Band minimum with Rashba spin–orbit coupling, in a rectangular lattice with plane group p2gg

A spin-½ particle in the infinite plane has H = p² + 0.6 p₁σy − 0.6 p₂σx + V, where p₁ and p₂ are the components of −i∇ along ∇x and across it (on the side of ∇y), and

V = −2 C₁ + C₂
C₁ = sin 2x sin y
C₂ = cos 3x cos y

The coordinates are the phases bᵢ·r of the cell's reciprocal basis, so ∇² = ∂x² + 2∂y², with energies in units of ħ²b₁²/2m. Reciprocal vectors G = (h, j) have integer entries, and |G|² = h² + 2j². Bound its least energy E₁ over all Bloch vectors.

Bounds are rounded outwards (lower ones down, upper ones up), and squared distances are rounded up. Percentages come from the printed numbers.

Term by term V ≥ −(2×1 + 1×1) = −3, and subdividing the cell proves V ≥ v = −2.16. First bound E₀, the least energy of p² + V, whose eigenfunction is positive and so fully symmetric.

function | t = p² | mean square
f₁ = 1 | 0 | 1
f₂ = sin 2x sin y | 6 | 1/4
f₃ = cos 2y | 8 | 1/2
f₄ = sin x sin 2y | 9 | 1/4
f₅ = cos 3x cos y | 11 | 1/4
f₆ = cos 4x | 16 | 1/2
f₇ = cos 4x cos 2y | 24 | 1/4
f₈ = sin 5x sin 2y | 33 | 1/4

C₁f₁ = f₂
C₂f₁ = f₅
Vf₁ = −2 f₂ + f₅
C₁f₂ = (1/4) f₁ − (1/4) f₃ − (1/4) f₆ + (1/4) f₇
C₂f₂ = −(1/4) f₄ + (1/4) f₈
Vf₂ = −0.5 f₁ + 0.5 f₃ − 0.25 f₄ + 0.5 f₆ − 0.5 f₇ + 0.25 f₈

Orthogonal to f₁ and f₂, p² + V ≥ t + v ≥ 3 − 2.16 = 0.84. So E = −0.193 is a lower bound if the Schur complement of p² + V − E on f₁ and f₂ is nonnegative. Each other function lowers that by at most the product of its couplings over t + v − E, which leaves [[a, b], [b, c]], with
a = 0.193 − 0.25/9.033 ≥ 0.1653
c = 1.54825 − 0.125/6.033 − 0.015625/7.033 − 0.125/14.033 − 0.0625/22.033 − 0.015625/31.033 ≥ 1.513
b = −0.5
As a > 0 and ac ≥ b², E₀ ≥ −0.193. From above, f₁ + u f₂ has energy (−u + 1.5 u²)/(1 + 0.25 u²), and u = 0.32 gives E₀ ≤ −0.162. More functions give −0.18687 ≤ E₀ ≤ −0.18686.

Without V the least energy is min [p² − 0.6 |p|] = −0.09, so E₁ ≥ −2.2500. Multiplying the minimizing spinor plane wave by that eigenfunction gives E₁ ≤ E₀ − 0.09 ≤ −0.2768. Completing squares, H = (p₁ + 0.3σy)² + (p₂ − 0.3σx)² − 0.18 + V. A gauge field, even a matrix one, can't bring the kinetic energy below that of the spinor's modulus, so this diamagnetic inequality gives E₁ ≥ E₀ − 0.18 ≥ −0.3669. Or give a share s of p² to the spin terms and the rest to V, and add the two parts' least energies. These rows include the best of s = 0.1, 0.2, …, 0.9:

s | spin part ≥ | lattice part ≥ | E₁ ≥
0.2 | −0.4500 | −0.2319 | −0.6819
0.4 | −0.2250 | −0.3046 | −0.5296
0.6 | −0.1500 | −0.4390 | −0.5890

V's symmetries, with the spin turned to match, and time reversal leave 1/4 of the zone, a quadrilateral with corners Γ = (0, 0), X = (1/2, 0), Y = (0, 1/2) and S = (1/2, 1/2). Keep 214 spinor waves, and use H ≥ p² − 0.6 |p| − 2.16 on the rest, with |p| ≥ |G| − max |k|, in a Schur complement at energy 0.8, to get a lower matrix. Cut the domain into cells, and let μ be the lower matrix's least eigenvalue at k, which is at most the lowest band there. For any point c, μ − |k − c|² is concave in k, so its least value at the corners bounds the whole cell. With rounded entries, eight triangles give E₁ ≥ −0.3076:

corners | μ there | c | squared distance to c | least difference
Γ, Y, S | −0.1978, −0.1273, 0.0158 | (0.11, 0.21) | 0.1003, 0.1803, 0.3203 | −0.3076
Γ, (1/4, 0), (1/8, 1/8) | −0.1978, −0.2783, −0.2761 | (0.19, 0.06) | 0.0433, 0.0108, 0.0127 | −0.2891
(1/8, 1/8), (1/4, 0), (1/4, 1/8) | −0.2761, −0.2783, −0.2816 | (0.21, 0.07) | 0.0133, 0.0114, 0.0077 | −0.2897
(1/8, 1/8), (1/4, 1/8), (1/4, 1/4) | −0.2761, −0.2816, −0.2660 | (0.21, 0.16) | 0.0097, 0.0041, 0.0178 | −0.2858
(1/4, 0), (3/8, 1/8), (1/4, 1/8) | −0.2783, −0.2691, −0.2816 | (0.26, 0.07) | 0.0099, 0.0193, 0.0062 | −0.2884
(1/4, 0), X, (3/8, 1/8) | −0.2783, −0.2448, −0.2691 | (0.31, 0.05) | 0.0086, 0.0411, 0.0155 | −0.2869
(1/4, 1/8), (3/8, 1/8), (1/4, 1/4) | −0.2816, −0.2691, −0.2660 | (0.26, 0.16) | 0.0026, 0.0157, 0.0163 | −0.2848
(1/4, 1/4), X, S | −0.2660, −0.2448, 0.0158 | (0.36, 0.14) | 0.0363, 0.0588, 0.2788 | −0.3036

Ritz's value at about (0, 0.213), found by the bisection below, gives E₁ ≤ −0.284041. The slack is the distance to the best upper bound, as a share of E₀ − E₁ ≈ 0.0972. Now bisect the worst cell repeatedly, each half keeping its parent's bound if that is better. Here the corner values and distances aren't rounded.

method | E₁ ≥ | slack | time
diamagnetic | −0.3669 | 85% | –
sharing, s = 0.4 | −0.5296 | 253% | –
two triangles | −0.3147 | 32% | 59 ms
eight triangles | −0.3029 | 19% | 0.4 s
30 triangles | −0.2853 | 1.3% | 1.4 s
120 triangles | −0.284043 | 0.0021% | 6.5 s

So −0.284043 ≤ E₁ ≤ −0.284041. At Γ the band is at least −0.1978, so the minimum isn't there. The spin terms gain between 1.07 and 1.08 times what they do without V. At other couplings:

spin–orbit terms times | E₀ − E₁ | without V | a near-best k
0.5 | [0.0242, 0.0243] | 0.0225 | (0, 0.11)
1 | [0.0971, 0.0972] | 0.0900 | (0, 0.21)
1.5 | [0.2197, 0.2198] | 0.2025 | (0.01, 0.32)